Several small T2′ blocks in place of one large one: the radical C₂H₅Si (SMILES [CH2]C=[SiH2]) with its Si–H8 bond stretched to 2.15 Å, in STO-3G

The radical C₂H₅Si (SMILES [CH2]C=[SiH2], with its heavy atoms numbered from the left), with its Si–H8 bond stretched from 1.45 to 2.15 Å. Its nuclei are fixed at these points, in Å:
C1 −0.284 −1.74 0
C2 0.487 −0.635 0
Si −0.099 1.093 0
H4 −1.36 −1.682 0
H5 0.139 −2.73 0
H6 1.563 −0.776 0
H7 −1.506 1.435 0
H8 1.325 2.704 0
We keep 17 electrons in 17 localized ROHF/STO-3G orbitals of the doublet, and freeze 14 core electrons. Filled in Hartree–Fock: 1 = σ(C1–C2), 2 = π(C1–C2), 3 = σ(C1–H4), 4 = σ(C1–H5), 5 = σ(C2–Si), 6 = σ(C2–H6), 7 = σ(Si–H7), 8 = σ(Si–H8). Half filled: 9 = p(Si). Empty: 10 = σ*(C1–C2), 11 = π*(C1–C2), 12 = σ*(C1–H4), 13 = σ*(C1–H5), 14 = σ*(C2–Si), 15 = σ*(C2–H6), 16 = σ*(Si–H7), 17 = σ*(Si–H8).

H is the Hamiltonian in these orbitals, defined by its integrals rounded to doubles, and E₀ is its lowest doublet energy, in this finite basis and not the continuum. Energies are in millihartree, measured from the Hartree–Fock energy, rounded to −363.06225 hartree. Hartree–Fock means the solution that our iterations reach, which need not be the lowest. Bounds are proved, rounding errors included, and other numbers are only computed. The bounds are rounded outwards, and the windows between them come from the printed numbers. A solve can stop short of its optimum, usually by under 0.1 millihartree, so two solves of the same program can differ slightly.

A lower bound L comes from a semidefinite program that writes H − L as a sum of squares, plus terms that vanish at this electron number and spin. The P, Q and G conditions supply the squares O†O in which O is a sum of terms a_p a_q (P), of terms a†_p a†_q (Q), or of terms a†_p a_q and a constant (G). The T2′ condition supplies (C + u)†(C + u) + (C + v)(C + v)†, whose three-body parts cancel. Here C is a sum of cubic terms a†_p a_q a_r, and u and v are sums of single annihilators. We take the state with S_z = S, and use the terms of T2′ that change S_z by ½. The dual program minimizes the energy over one- and two-electron density matrices that give the vanishing terms a zero mean and no allowed square a negative one. No real state need have these relaxed density matrices. A square's mean is a quadratic form in its coefficients, so each condition says that this form's matrix has no negative eigenvalue. To write it, we normal-order the terms with respect to Hartree–Fock, and count distinct products of spin-orbital operators as orthonormal.

An upper bound comes from a trial state, for which we try two or more choices of orbitals and starting point, suggested by a rough solve with T2′, and keep the most promising. Apart from the bound, we compute the state's second-order perturbation correction, from a random sample of its terms if there are too many to sum.

A selected-CI trial state of about 2 million determinants in localized orbitals gives E₀ ≤ −251.9, and second-order perturbation theory would lower its energy by 0.08. P, Q and G give E₀ ≥ −329.0, so the window between the bounds is 77.1 wide.

The whole T2′ matrix has rows for 17³ = 4913 index triples pqr. It gives E₀ ≥ −254.6, a window of 2.7. Diagonalizing a matrix costs the cube of its size, so it can be cheaper to impose positivity on several smaller blocks of it, which may overlap. Each C then holds the triples of one block, with u and v ranging over all orbitals. We count the cost as the sum of the cubes of the blocks' sizes, relative to 4913³. Some blocks are built from these groups of orbitals. A group's change in occupation is the sum of |occupation − Hartree–Fock occupation| over its orbitals.
group | orbitals | change in occupation in the trial state
σ(C1–C2) | 1, 10 | 0.042
π(C1–C2) | 2, 11 | 0.245
C–H bonds | 3, 4, 6, 12, 13, 15 | 0.134
σ(C2–Si) | 5, 14 | 0.061
Si–H bonds | 7, 8, 16, 17 | 0.447
p(Si) | 9 | 0.000

We first compare some ways to form the blocks. For each block we give its number of triples, and its lowest eigenvalue at the relaxed density matrices of P, Q and G. Eigenvalues are in thousandths. A negative eigenvalue is a violation, and any above −0.05 is shown as 0.

(a) One block for each group, holding the triples with p in that group.
σ(C1–C2): 578, −10.2; π(C1–C2): 578, −12.1; C–H bonds: 1734, −14.9; σ(C2–Si): 578, −14.1; Si–H bonds: 1156, −22.7; p(Si): 289, −9.7.
The cost is 0.062, and E₀ ≥ −292.6, a window of 40.7.

(b) One block for each group, holding the triples with q or r in that group.
σ(C1–C2): 1088, −18.5; π(C1–C2): 1088, −40.4; C–H bonds: 2856, −24.2; σ(C2–Si): 1088, −24.5; Si–H bonds: 2040, −45.6; p(Si): 561, −33.7.
The cost is 0.30, and E₀ ≥ −274.1, a window of 22.2.

(c) One block for each group, holding the triples with any index in that group.
σ(C1–C2): 1538, −20.7; π(C1–C2): 1538, −44.6; C–H bonds: 3582, −27.7; σ(C2–Si): 1538, −27.1; Si–H bonds: 2716, −50.5; p(Si): 817, −34.5.
The cost is 0.65, and E₀ ≥ −267.6, a window of 15.7.

(d) One block for each group, holding the triples with at least two indices in that group.
σ(C1–C2): 188, −5.7; π(C1–C2): 188, −10.4; C–H bonds: 1404, −14.0; σ(C2–Si): 188, −6.6; Si–H bonds: 688, −18.6; p(Si): 49, −2.0.
The cost is 0.026, and E₀ ≥ −304.2, a window of 52.3.

(e) One block for each group, holding the triples with one of q and r in that group and the other occupied.
σ(C1–C2): 595, −11.6; π(C1–C2): 595, −31.0; C–H bonds: 1683, −17.2; σ(C2–Si): 595, −15.2; Si–H bonds: 1156, −29.6; p(Si): 289, −19.9.
The cost is 0.059, and E₀ ≥ −291.1, a window of 39.2.

Of those with at least four blocks and a cost under 0.2, (e) is the best, so we start from it and merge blocks. Each round tries several pairs, and keeps the merger that gains most. The tables give the merged block's lowest and fifth-lowest eigenvalues, at the relaxed density matrices before the merger. A round's candidates are the mergers that keep the cost under 0.8. If there are more than ten, we find the five lowest eigenvalues for each, and try the seven with the lowest sum and three others at random. We stop once we have 96% of the whole matrix's gain, or when a round has fewer than two candidates.

Round 1, with the blocks B1 = σ(C1–C2), B2 = π(C1–C2), B3 = C–H bonds, B4 = σ(C2–Si), B5 = Si–H bonds and B6 = p(Si). We try 10 of the 15 candidates.
merger | triples | lowest eigenvalue | fifth
B1+B2 | 1156 | −4.6 | −2.9
B1+B3 | 2176 | −5.6 | −2.8
B1+B4 | 1156 | −3.6 | −2.1
B1+B5 | 1683 | −3.9 | −2.1
B2+B3 | 2176 | −6.7 | −4.4
B2+B4 | 1156 | −7.4 | −4.4
B2+B5 | 1683 | −10.5 | −5.9
B2+B6 | 850 | −11.5 | −2.8
B4+B5 | 1683 | −9.7 | −4.3
B5+B6 | 1377 | −6.1 | −2.3
Gains (here and below, from the unrounded bounds), largest first: B1+B3 6.5, B2+B3 6.2, B4+B5 5.5, B1+B2 3.4, B2+B4 2.9, B2+B5 2.9, B1+B4 2.6, B1+B5 1.8, B2+B6 1.6, B5+B6 1.1.
With B1+B3 the cost is 0.10, and E₀ ≥ −284.6, a window of 32.7.

Round 2, with the blocks B1 = σ(C1–C2) + C–H bonds, B2 = π(C1–C2), B3 = σ(C2–Si), B4 = Si–H bonds and B5 = p(Si).
merger | triples | lowest eigenvalue | fifth
B1+B2 | 2635 | −7.2 | −4.3
B1+B3 | 2635 | −4.4 | −2.7
B1+B4 | 3060 | −5.1 | −3.6
B1+B5 | 2329 | −5.0 | −1.7
B2+B3 | 1156 | −7.0 | −3.9
B2+B4 | 1683 | −10.2 | −5.9
B2+B5 | 850 | −10.7 | −2.7
B3+B4 | 1683 | −9.2 | −4.0
B3+B5 | 850 | −4.8 | −2.0
B4+B5 | 1377 | −6.1 | −2.3
Gains, largest first: B1+B2 8.0, B3+B4 5.3, B1+B3 4.8, B1+B4 4.0, B2+B4 2.8, B2+B3 2.5, B2+B5 1.4, B1+B5 1.1, B4+B5 1.1, B3+B5 0.97.
With B1+B2 the cost is 0.17, and E₀ ≥ −276.6, a window of 24.7.

Round 3, with the blocks B1 = σ(C1–C2) + π(C1–C2) + C–H bonds, B2 = σ(C2–Si), B3 = Si–H bonds and B4 = p(Si).
merger | triples | lowest eigenvalue | fifth
B1+B2 | 3060 | −6.0 | −3.3
B1+B3 | 3451 | −8.7 | −6.0
B1+B4 | 2754 | −6.2 | −2.4
B2+B3 | 1683 | −8.7 | −4.0
B2+B4 | 850 | −4.0 | −1.2
B3+B4 | 1377 | −5.5 | −2.0
Gains, largest first: B1+B2 6.5, B1+B3 6.0, B2+B3 5.0, B1+B4 1.7, B3+B4 0.95, B2+B4 0.84.
With B1+B2 the cost is 0.25, and E₀ ≥ −270.1, a window of 18.2.

Round 4, with the blocks B1 = σ(C1–C2) + π(C1–C2) + C–H bonds + σ(C2–Si), B2 = Si–H bonds and B3 = p(Si).
merger | triples | lowest eigenvalue | fifth
B1+B2 | 3808 | −9.9 | −5.6
B1+B3 | 3145 | −5.6 | −2.2
B2+B3 | 1377 | −5.0 | −1.4
Gains, largest first: B1+B2 8.5, B1+B3 1.6, B2+B3 0.89.
With B1+B2 the cost is 0.47, and E₀ ≥ −261.7, a window of 9.8.

Leaving aside the mergers that we didn't keep, the choices that nothing as cheap beats are, in order of cost, (d), (e), round 1, round 2, round 3, round 4 and the whole matrix, whose cost is 1.